Boundary terms in a cluster bound for the spinless t–V model on the square lattice at n = 1/3

Spinless fermions move on an infinite two-dimensional lattice. The bond vectors, in the lattice basis, are (1,0), (0,1). Each site has four bonds.

  H = Σ_bonds [−t T_ij + V n_i n_j],

with T_ij = c†_i c_j + h.c. and n_i = c†_i c_i. Here t = 1 and V = −0.5. There are n = 1/3 fermions per site, and e is the ground-state energy per site.

Take the cluster 00 01 02 10 11 12 20 21 22, with sites numbered 1 to 9 in that order. Sites are named by position, so 10 is the site at (1,0). Which equalities between the means of equivalent operators raise its lower bound on e most, once the weights of H's own terms are optimized?

Bounds are rounded outwards (lower ones down, upper ones up). Gaps and percentages come from the printed numbers.

Averaging a ground state over the lattice's symmetries keeps its energy and gives equivalent terms equal means. So if a cluster operator h has the same total coefficient, for each type of term, as one cell of H − μ Σ n_i, then e − (1/3)μ = ⟨h⟩, which is at least the lowest level λ of h over all sectors of particle number. Each bound has its own best μ, and a cluster's means refer to a mixture of the lowest states of h with the right density. The cluster has the bonds 12 14 23 25 36 45 47 56 58 69 78 89. Equal weights give
  h = −(1/6)(T_12 + T_14 + T_23 + T_25 + T_36 + T_45 + T_47 + T_56 + T_58 + T_69 + T_78 + T_89) − (1/12)(n_1 n_2 + n_1 n_4 + n_2 n_3 + n_2 n_5 + n_3 n_6 + n_4 n_5 + n_4 n_7 + n_5 n_6 + n_5 n_8 + n_6 n_9 + n_7 n_8 + n_8 n_9) − μ[(1/9)(n_1 + n_2 + n_3 + n_4 + n_5 + n_6 + n_7 + n_8 + n_9)],
and e ≥ −1.0009 at μ ≈ −2.38. The largest sector has 126 states. Some of the means that should agree are (uncertified)
  T_12 0.510, T_25 0.385;
  n_1 n_2 0.055, n_2 n_5 0.084;
  n_1 0.295, n_2 0.378, n_5 0.308.
The optimized weights, at μ = −1.91, round to
  h = −0.66(T_12 + T_14 + T_23 + T_36 + T_47 + T_69 + T_78 + T_89)/8 − 1.34(T_25 + T_45 + T_56 + T_58)/4 − 0.24(n_1 n_2 + n_1 n_4 + n_2 n_3 + n_3 n_6 + n_4 n_7 + n_6 n_9 + n_7 n_8 + n_8 n_9)/8 − 0.76(n_2 n_5 + n_4 n_5 + n_5 n_6 + n_5 n_8)/4 + 0.37(n_1 + n_3 + n_7 + n_9)/4 + 0.86(n_2 + n_4 + n_6 + n_8)/4 + 0.68 n_5.
With 0, 1, 2, … fermions the lowest levels are about 0.00, −0.308, −0.309, −0.319, −0.25, −0.15, −0.07, 0.11, 0.27, 0.91. The proved minimum gives e ≥ −0.3186 − 1.91 × 1/3 ≥ −0.9553.

Upper bounds come from trial states. Uncorrelated sites, filled at random, have energy −1/9. A Hartree–Fock state with about equal densities on all sites gives e ≤ −0.8260. Separate strips holding 9/10 of the bonds, in matrix-product states of bond dimension 50, give e ≤ −0.7781. A gap is the distance from a lower bound to −0.8260, relative to the energy −1/9 + 0.8260 ≈ 0.7149 gained over the uncorrelated sites.

If operators F and G are equivalent in the lattice, a multiple of F − G may be added to h, and the best one forces ⟨F⟩ = ⟨G⟩. Below, operators are averaged over the permutations generated by (2 4)(3 7)(6 8) and (1 3)(4 6)(7 9). For the five types of operator whose means disagree most, among simple ones on up to three orbitals, imposing just the most violated relation gives
  T_24 − T_15, with mean 0.142: e ≥ −0.9299;
  T_13 − T_28, with mean 0.106: e ≥ −0.9325;
  n_5 T_13 − n_2 T_46, with mean 0.065: e ≥ −0.9337;
  n_2 T_48 − n_1 T_35, with mean 0.057: e ≥ −0.9361;
  n_5 T_24 − n_2 T_15, with mean 0.053: e ≥ −0.9334.
Each step below makes such trials and keeps the best, reoptimizing all coefficients. An arrow is a translation, and ~ another symmetry.
step | F | G | their sites | ⟨F⟩, ⟨G⟩ before | both after | lower bound | its rise as a share of the starting gap
1 | T_24 | T_15 | 01 10 ~ 00 11 | 0.296, 0.154 | 0.191 | −0.9299 | 20%
2 | n_1 T_23 | n_2 T_58 | 00 01 02 ~ 01 11 21 | 0.149, 0.136 | 0.138 | −0.9293 | 0.5%
3 | n_1 T_35 | n_2 T_48 | 00 02 11 ~ 01 10 21 | 0.058, 0.053 | 0.057 | −0.9291 | 0.2%
4 | n_1 n_3 | n_2 n_8 | 00 02 ~ 01 21 | 0.114, 0.107 | 0.108 | −0.9289 | 0.2%
5 | n_1 T_28 | n_2 T_17 | 00 01 21 ~ 01 00 20 | 0.063, 0.056 | 0.059 | −0.9289 | 0%

Optimizing the weights of H's terms imposes 4 relations and gives −0.9553. Whole families add to that:
family | more relations | lower bound | share of that gap closed
+ n_k T_ij | 15 | −0.9281 | 21%
+ T_ij | 2 | −0.9296 | 20%
+ n_k n_i n_j | 6 | −0.9429 | 10%
+ n_i n_j | 2 | −0.9473 | 6.2%
+ the families on up to two orbitals together | 4 | −0.9292 | 20%
+ the families on up to three orbitals together | 25 | −0.9280 | 21%
The single families' largest mismatches at the optimized weights are n_5 T_13 −0.0003 against n_2 T_46 −0.066; T_24 0.296 against T_15 0.154; n_1 n_3 n_5 0.028 against n_2 n_4 n_6 0.018; n_1 n_5 0.098 against n_2 n_4 0.086.
The last row took 0.8 s from a warm start, and the five chosen relations reach 97% of its gain over their starting point.

The gap 0.1020 of the best bound splits among the terms of H by the difference of their uncertified means:
term | coefficient per site | mean in the bound | in the best trial state | part of the gap
T_ij | −2 | 0.4284 | 0.3750 | 0.107
n_i n_j | −1 | 0.0712 | 0.0760 | −0.005

Result: −0.9280 ≤ e ≤ −0.8260, a gap of 14%. The lower bound comes from adding the families on up to three orbitals together, by a separate certificate that is not shown.